Lower bounds from smaller clusters, for p p μ⁺ μ⁻ μ⁻

Five point charges move in continuous three-dimensional space, with H = Σ pᵢ²/2mᵢ + Σᵢ<ⱼ qᵢqⱼ/rᵢⱼ and ħ = 1. Particles 1 to 5 are p, p, μ⁺, μ⁻, μ⁻, with charges +1, +1, +1, −1, −1 and masses 8.88, 8.88, 1, 1, 1 in muon masses, so that energies are in muonic hartree. Only Coulomb forces act, and nothing decays. E is the bottom of the spectrum, at zero total momentum, with identical particles symmetric in space. Labels such as 14 name groups of particles. Bound E by splitting H.

Bounds are rounded outwards (lower ones down, upper ones up). Gaps, and percentages of them, come from the printed numbers.

If H is split into pieces, E is at least the sum of their ground energies. An attraction −g/r with kinetic energy νk²/2, where the momentum k is conjugate to the separation, has the ground energy −g²/(2ν). An isolated pair has ν = 1/mᵢ + 1/mⱼ:
attracting pairs | g | ν | energy alone
14, 15, 24, 25 | 1 | 1/8.88 + 1 | −0.4494
34, 35 | 1 | 2 | −0.25

Drop the repulsions (12, 13, 23, 45) and divide each particle's kinetic energy equally among its attractions. Rounded down, the pairs get ν₁₄ = ν₁₅ = ν₂₄ = ν₂₅ = 0.3896; ν₃₄ = ν₃₅ = 5/6, so E ≥ −½[4 × 1/0.3896 + 2 × 1/(5/6)] ≥ −6.3335. Better, particle 1 gives 0.5 to 14 and 0.5 to 15; 2 gives 0.5 to 24 and 0.5 to 25; 3 gives 0.5 to 34 and 0.5 to 35; 4 gives 0.48 to 14, 0.48 to 24 and 0.04 to 34; 5 gives 0.48 to 15, 0.48 to 25 and 0.04 to 35. Then ν₁₄ = ν₁₅ = ν₂₄ = ν₂₅ = 0.5363; ν₃₄ = ν₃₅ = 0.54, and E ≥ −½[4 × 1/0.5363 + 2 × 1/0.54] ≥ −5.5812.

At zero total momentum p₁ can be eliminated, and any combination Σcₙpₙ with cⱼ − cᵢ = 1 (and c₁ = 0) is conjugate to the separation of i and j. A semidefinite program picks
k₁₄ = 0.292p₂ + 0.331p₃ + p₄ + 0.188p₅, ν₁₄ = 0.658
k₁₅ = 0.292p₂ + 0.331p₃ + 0.188p₄ + p₅, ν₁₅ = 0.658
k₂₄ = −0.292p₂ + 0.039p₃ + 0.708p₄ − 0.104p₅, ν₂₄ = 0.658
k₂₅ = −0.292p₂ + 0.039p₃ − 0.104p₄ + 0.708p₅, ν₂₅ = 0.658
k₃₄ = −0.7p₃ + 0.3p₄ − 0.064p₅, ν₃₄ = 0.983
k₃₅ = −0.7p₃ − 0.064p₄ + 0.3p₅, ν₃₅ = 0.983
To three decimals, Σνk² is 0.224p₂² + 1.11p₃² + 1.111p₄² + 1.111p₅² + 0.224p₂·p₃ + 0.224p₂·p₄ + 0.224p₂·p₅ + 0.224p₃·p₄ + 0.224p₃·p₅ + 0.226p₄·p₅, and twice the kinetic energy is 0.225p₂² + 1.113p₃² + 1.113p₄² + 1.113p₅² + 0.225p₂·p₃ + 0.225p₂·p₄ + 0.225p₂·p₅ + 0.225p₃·p₄ + 0.225p₃·p₅ + 0.225p₄·p₅. Unrounded, the latter minus the former is positive semidefinite. So E ≥ −½[4 × 1/0.658 + 2 × 1/0.983] ≥ −4.0569.

A triple can also keep part of a repulsion. Each takes a positive part of the kinetic form, which fixes its three ν (rounded here, with their shares of the isolated values; the rest of each is spent in triples that lack that pair). Its energy is at least inf (hφ)/φ for its Hamiltonian h and any φ > 0 (Barta). Here log φ is a polynomial of 255 terms in compactified distances, and Bernstein expansions verify the infimum. With optimized shares:
145 (and likewise 245): potential −0.33/r₁₄ − 0.33/r₁₅ + 0.41/r₄₅, with ν₁₄ = 0.2596 (23%), ν₁₅ = 0.2596 (23%), ν₄₅ < 0.0001. Its pair 14 alone would have −0.2097, and the triple is above −0.21043.
345: potential −0.15/r₃₄ − 0.15/r₃₅ + 0.18/r₄₅, with ν₃₄ = 0.2877 (14%), ν₃₅ = 0.2877 (14%), ν₄₅ < 0.0001. Its pair 34 alone would have −0.03910, and the triple is above −0.04033.
124 (and likewise 125): potential −0.41/r₁₄ − 0.41/r₂₄ + 0.5/r₁₂, with ν₁₄ = 0.4033 (36%), ν₂₄ = 0.4033 (36%), ν₁₂ = 0.0010 (0.44%). Its pair 14 alone would have −0.2084, and the triple is above −0.20985.
134 (and likewise 135, 234, 235): potential −0.26/r₁₄ − 0.425/r₃₄ + 0.5/r₁₃, with ν₁₄ = 0.2396 (22%), ν₃₄ = 0.6401 (32%), ν₁₃ = 0.0965 (8.7%). Its pair 14 alone would have −0.1411, and the triple is above −0.14173.
So E ≥ −2 × 0.21043 − 0.04033 − 2 × 0.20985 − 4 × 0.14173 ≥ −1.4479.

From above, the separately calculated fragments 1245 + 3 give E ≤ −0.9654, which 300 correlated Gaussians don't improve. Relative to that energy:
pieces | E ≥ | gap | seconds
pairs, equal shares | −6.3335 | 556% | –
pairs, tuned shares | −5.5812 | 478% | –
pairs, mixed momenta | −4.0569 | 320% | 0.04
triples | −1.4479 | 50% | 130
Thus −1.4479 ≤ E ≤ −0.9654, from the row for triples. Triples close 84% of the gap that pairs leave.

The rest is uncertified. The triples' own trial energies add up to −1.4405, so up to about 1.5% of their gap comes from bounding them, and the rest from the splitting. With the repulsions dropped, the best triples would give about −3.88. The last column is the loss, relative to |E|, of the best splitting without that triple and its copies.
triple | loss without it
145 (×2) | 25%
345 | 1.4%
124 (×2) | 58%
134 (×4) | 60%